Two-electron density-matrix bounds for phosphinophosphaethyne (H₂PCP), (10e, 9o)

The model geometry is Cs, with these bond lengths in Å: C–P1 1.55; C–P2 1.77; P2–H1, P2–H2 1.39. Angles: P1–C–P2 180°, H1–P2–C 100°, H1–P2–H2 97°. H is the Coulomb Hamiltonian of 10 electrons in the 9 natural orbitals of a ¹A′ CASSCF/cc-pVDZ solution, with 14 inner orbitals (12 a′, 2 a″) kept full. This finite model is defined by its integrals in double precision, and its lower bounds say nothing about the continuum.

Orbitals (Cs labels; main atomic weights):
1 (a′): on P1; P1 3s 45%, P1 3p 36%
2 (a′): σ(P–H); P2 3p 44%, H 1s 43%
3 (a″): σ(P–H); H 1s 52%, P2 3p 45%
4 (a′): π(C–P1); P1 3p 51%, C 2p 47%
5 (a″): π(C–P1); C 2p 50%, P1 3p 48%
6 (a″): π*(C–P1); P1 3p 52%, C 2p 46%
7 (a′): π*(C–P1); C 2p 48%, P1 3p 48%
8 (a′): σ*(P–H); H 1s 49%, P2 3p 28%
9 (a″): σ*(P–H); P2 3p 50%, H 1s 43%

The determinant Φ with occupations |222220000⟩ lies at −720.4453 hartree. E is H's lowest singlet eigenvalue, in millihartree (mEh) from there, and −E will be called the correlation energy. How closely does each positivity condition bound E, and what does it forbid?

Energy bounds are rounded outwards (lower ones down, upper ones up). The gaps and percentages that follow come from the printed numbers, and are rounded down where marked ≥.

⟨H⟩ is linear in the one- and two-electron density matrices (the moments), so its minimum under conditions that every state obeys is a lower bound, here certified in interval arithmetic. The minimizing moments are called the optimum. With annihilators a, occupations n = a†a and their total N, ⟨B†B⟩ ≥ 0 for any linear combination B of monomials aa (D), a†a† (Q) or a†a (G). For aaa (T1) or a†aa (T2), the three-electron terms cancel in ⟨B†B + BB†⟩ ≥ 0. The moments are spin-invariant, and obey the sum rules ⟨X(N − 10)⟩ = ⟨XS_z⟩ = 0 for X = 1 or a†a. So the 10 electrons form 15 singlet and 30 triplet pairs, and the 8 holes 10 and 18. The 906 distinct moments fill blocks of these sizes.
operators | A′ | A″
D, Q, spin 0 | 25 | 20
D, Q, spin 1 | 16 | 20
G, spin 0 | 41 | 40
G, spin 1 | 41 | 40
T1, spin 1/2 | 120 | 120
T1, spin 3/2 | 40 | 44
T2, spin 1/2 | 365 | 364
T2, spin 3/2 | 160 | 164

H couples Φ by V = 174 mEh to a function with occupations |222111100⟩ that lies Δ = 728 above it, so those two alone reach about Δ/2 − √(V² + Δ²/4) = −39. Full CI (2,676 ¹A′ functions) gives a state Ψ with the leading weights |222220000⟩ 0.897, |222111100⟩ 0.027, |222202000⟩ 0.024, |222020200⟩ 0.023, |211220011⟩ 0.0067, |220220002⟩ 0.0033 and occupations 1.989, 1.983, 1.978, 1.918, 1.916, 0.090, 0.087, 0.020, 0.019. Ψ proves E ≤ −102.756 and is numerically exact, so a lower bound's gap to that is its own slack. Among cheaper upper bounds, CISD (121 functions) gives −95.2, CISDT (541 functions) gives −95.6 and CISDTQ (1,395 functions) gives −102.55.

In the ladder, Pauli caps each spin orbital at one electron. An eigenvalue is the least value of a condition's mean square over B with coefficients of norm 1, and the last column has those below −10⁻⁵ of the next two conditions, at each optimum.
conditions | E ≥ | gap | gap over −E | seconds | eigenvalues
D | −5328 | 5225.244 | 5085% | 0.3 | Q −4.0, G −20
D+Pauli | −3862 | 3759.244 | 3658% | 0.3 | Q −1.0, G −6.8
DQ | −822 | 719.244 | 700% | 0.5 | G −3.0, T1 −0.50
DG | −124.3 | 21.544 | 21% | 0.5 | Q −0.070, T1 −0.068
DQG | −110.39 | 7.634 | 7.4% | 0.6 | T1 −0.0092, T2 −0.017
DQG+T1 | −106.50 | 3.744 | 3.6% | 1.4 | T2 −0.0063
DQG+T2 | −103.628 | 0.872 | 0.85% | 13 | –
DQG+T1+T2 | −103.628 | 0.872 | 0.85% | 14 | –

D alone lets orbital 1 [on P1] hold 4.95 electrons, and Pauli closes 28% of the D gap.

The D+Pauli optimum violates Q, for example on orbital 3 [σ(P–H)]. For B = a†₃↑a†₃↓, B†B = (1−n₃↑)(1−n₃↓) = 1 − n₃↑ − n₃↓ + n₃↑n₃↓ has the mean 0.007 in Ψ, but −0.988 in that optimum. In all, Q closes 81% of the D+Pauli gap. Imposing this inequality alone gives E ≥ −3569, or 9.6% of the gain from Q.

The DQ optimum violates G, for example on orbitals 4 [π(C–P1)] and 9 [σ*(P–H)]. For B = a†₄↑a₉↓, B†B = (1−n₄↑)n₉↓ = n₉↓ − n₄↑n₉↓ has the rounded mean 0.000 in Ψ, but −1.313 in that optimum. In all, G closes 99% of the DQ gap. Imposing this inequality alone gains next to nothing. All of G on these 2 orbitals gains next to nothing.

The DG optimum violates Q, for example on orbitals 1 [on P1], 5 [π(C–P1)] and 6 [π*(C–P1)]. Take B₁ = a†₆↑a†₆↓, B₂ = a†₅↑a†₅↓ and B₃ = a†₁↑a†₁↓.
rounded mean of | Ψ | DG
B₁†B₁ = (1−n₆↑)(1−n₆↓) = 1 − n₆↑ − n₆↓ + n₆↑n₆↓ | 0.940 | 0.934
B₂†B₂ = (1−n₅↑)(1−n₅↓) = 1 − n₅↑ − n₅↓ + n₅↑n₅↓ | 0.028 | 0.027
B₃†B₃ = (1−n₁↑)(1−n₁↓) = 1 − n₁↑ − n₁↓ + n₁↑n₁↓ | 0.005 | 0.013
B₁†B₂ = a₆↓a₆↑a†₅↑a†₅↓ = a†₅↑a†₅↓a₆↓a₆↑ | −0.157 | −0.178
B₁†B₃ = a₆↓a₆↑a†₁↑a†₁↓ = a†₁↑a†₁↓a₆↓a₆↑ | −0.050 | −0.135
B₂†B₃ = a₅↓a₅↑a†₁↑a†₁↓ = a†₁↑a†₁↓a₅↓a₅↑ | 0.009 | −0.003
For B = B₁ + 2B₂ + 2B₃, the last column gives ⟨B†B⟩ = 0.934 + 4×0.027 + 4×0.013 − 4×0.178 − 4×0.135 − 8×0.003 = −0.182, against 0.316 in Ψ. In all, Q closes 65% of the DG gap. Imposing this 3×3 block alone gives E ≥ −121.25, or 22% of the gain from Q. All of Q on these 3 orbitals gives E ≥ −121.11, or 23% of that gain.

The DQG optimum violates T1, for example on orbitals 5 [π(C–P1)], 6 [π*(C–P1)] and 9 [σ*(P–H)]. Take B₁ = a₉↑a₆↓a₆↑ and B₂ = a₉↑a₅↓a₅↑ (braces are anticommutators).
rounded mean of | Ψ | DQG
{B₁†, B₁} = n₆↑n₆↓n₉↑ + (1−n₆↑)(1−n₆↓)(1−n₉↑) = 1 − n₆↑ − n₆↓ − n₉↑ + n₆↑n₆↓ + n₆↑n₉↑ + n₆↓n₉↑ | 0.9322 | 0.9368
{B₂†, B₂} = n₅↑n₅↓n₉↑ + (1−n₅↑)(1−n₅↓)(1−n₉↑) | 0.0357 | 0.0286
{B₁†, B₂} = [n₉↑ + (1−n₉↑)]a†₆↑a†₆↓a₅↓a₅↑ = a†₆↑a†₆↓a₅↓a₅↑ | −0.1568 | −0.1672
In the last column the cross term's size exceeds the Cauchy–Schwarz limit √(0.9368×0.0286) = 0.1637. For B = B₁ + 5B₂, ⟨B†B + BB†⟩ = 0.9368 + 25×0.0286 − 10×0.1672 = −0.0202, against 0.2567 in Ψ. In all, T1 closes 51% of the DQG gap. Imposing this 2×2 block alone gains next to nothing. All of T1 on these 3 orbitals gives E ≥ −110.37, or 0.5% of the gain from T1.

The DQG optimum violates T2, for example on orbitals 4, 5 [π(C–P1)] and 6, 7 [π*(C–P1)]. Take B₁ = a†₆↓a₇↑a₅↑ and B₂ = a†₅↓a₅↑a₄↑.
rounded mean of | Ψ | DQG
{B₁†, B₁} = n₅↑(1−n₆↓)n₇↑ + (1−n₅↑)n₆↓(1−n₇↑) = n₆↓ − n₅↑n₆↓ + n₅↑n₇↑ − n₆↓n₇↑ | 0.0501 | 0.0545
{B₂†, B₂} = n₄↑n₅↑(1−n₅↓) + (1−n₄↑)(1−n₅↑)n₅↓ | 0.0069 | 0.0052
{B₁†, B₂} = −[n₅↑ + (1−n₅↑)]a†₅↓a†₇↑a₆↓a₄↑ = −a†₅↓a†₇↑a₆↓a₄↑ | −0.0175 | −0.0210
In the last column the cross term's size exceeds the Cauchy–Schwarz limit √(0.0545×0.0052) = 0.0168. For B = B₁ + 2B₂, ⟨B†B + BB†⟩ = 0.0545 + 4×0.0052 − 4×0.0210 = −0.0087, against 0.0077 in Ψ. In all, T2 closes 89% of the DQG gap. Imposing this 2×2 block alone gives E ≥ −110.27, or 1.8% of the gain from T2. All of T2 on these 4 orbitals gives E ≥ −109.72, or 9.9% of that gain.

The DQG+T1 optimum violates T2, for example on orbitals 4, 5 [π(C–P1)] and 7 [π*(C–P1)]. Take B₁ = a†₅↓a₅↑a₄↑ and B₂ = a†₇↓a₇↑a₄↑.
rounded mean of | Ψ | DQG+T1
{B₁†, B₁} = n₄↑n₅↑(1−n₅↓) + (1−n₄↑)(1−n₅↑)n₅↓ = n₅↓ + n₄↑n₅↑ − n₄↑n₅↓ − n₅↑n₅↓ | 0.00692 | 0.00820
{B₂†, B₂} = n₄↑n₇↑(1−n₇↓) + (1−n₄↑)(1−n₇↑)n₇↓ | 0.00351 | 0.00319
{B₁†, B₂} = [n₄↑ + (1−n₄↑)]a†₅↑a†₇↓a₇↑a₅↓ = a†₅↑a†₇↓a₇↑a₅↓ | 0.00441 | 0.00528
In the last column the cross term's size exceeds the Cauchy–Schwarz limit √(0.00820×0.00319) = 0.00511. For B = 2B₁ − 3B₂, ⟨B†B + BB†⟩ = 4×0.00820 + 9×0.00319 − 12×0.00528 = −0.00185, against 0.00635 in Ψ. In all, T2 closes 77% of the DQG+T1 gap. Imposing this 2×2 block alone gains next to nothing. All of T2 on these 3 orbitals gains next to nothing.

The optima's moments, here and above, are uncertified. In this selection, n with no arrow counts both spins, and S is an orbital's spin.
rounded mean of | Ψ | DQG+T1+T2 | DQG+T1 | DQG | DQ
n₁ | 1.989 | 1.989 | 1.987 | 1.985 | 1.983
n₂ | 1.983 | 1.982 | 1.982 | 1.980 | 1.010
n₃ | 1.978 | 1.978 | 1.976 | 1.977 | 1.000
n₄ | 1.918 | 1.916 | 1.912 | 1.909 | 1.004
n₅ | 1.916 | 1.914 | 1.910 | 1.907 | 1.000
n₆ | 0.090 | 0.093 | 0.098 | 0.102 | 1.000
n₇ | 0.087 | 0.090 | 0.094 | 0.098 | 1.003
n₈ | 0.020 | 0.020 | 0.020 | 0.021 | 1.000
n₉ | 0.019 | 0.019 | 0.019 | 0.022 | 1.000
a†₆↑a†₆↓a₅↓a₅↑ | −0.157 | −0.158 | −0.161 | −0.167 | 0.000
a†₇↑a†₇↓a₄↓a₄↑ | −0.154 | −0.156 | −0.158 | −0.163 | 0.000
a†₉↑a†₉↓a₃↓a₃↑ | −0.060 | −0.060 | −0.063 | −0.074 | 0.000
S₄·S₇ | −0.016 | −0.016 | −0.020 | −0.017 | 0.000
S₅·S₆ | −0.016 | −0.016 | −0.020 | −0.017 | 0.000

So −103.628 ≤ E ≤ −102.756. CISD provably holds at least 95.2/110.39 ≥ 86.2% of the correlation energy by DQG, and 95.2/103.628 ≥ 91.8% by DQG+T1+T2.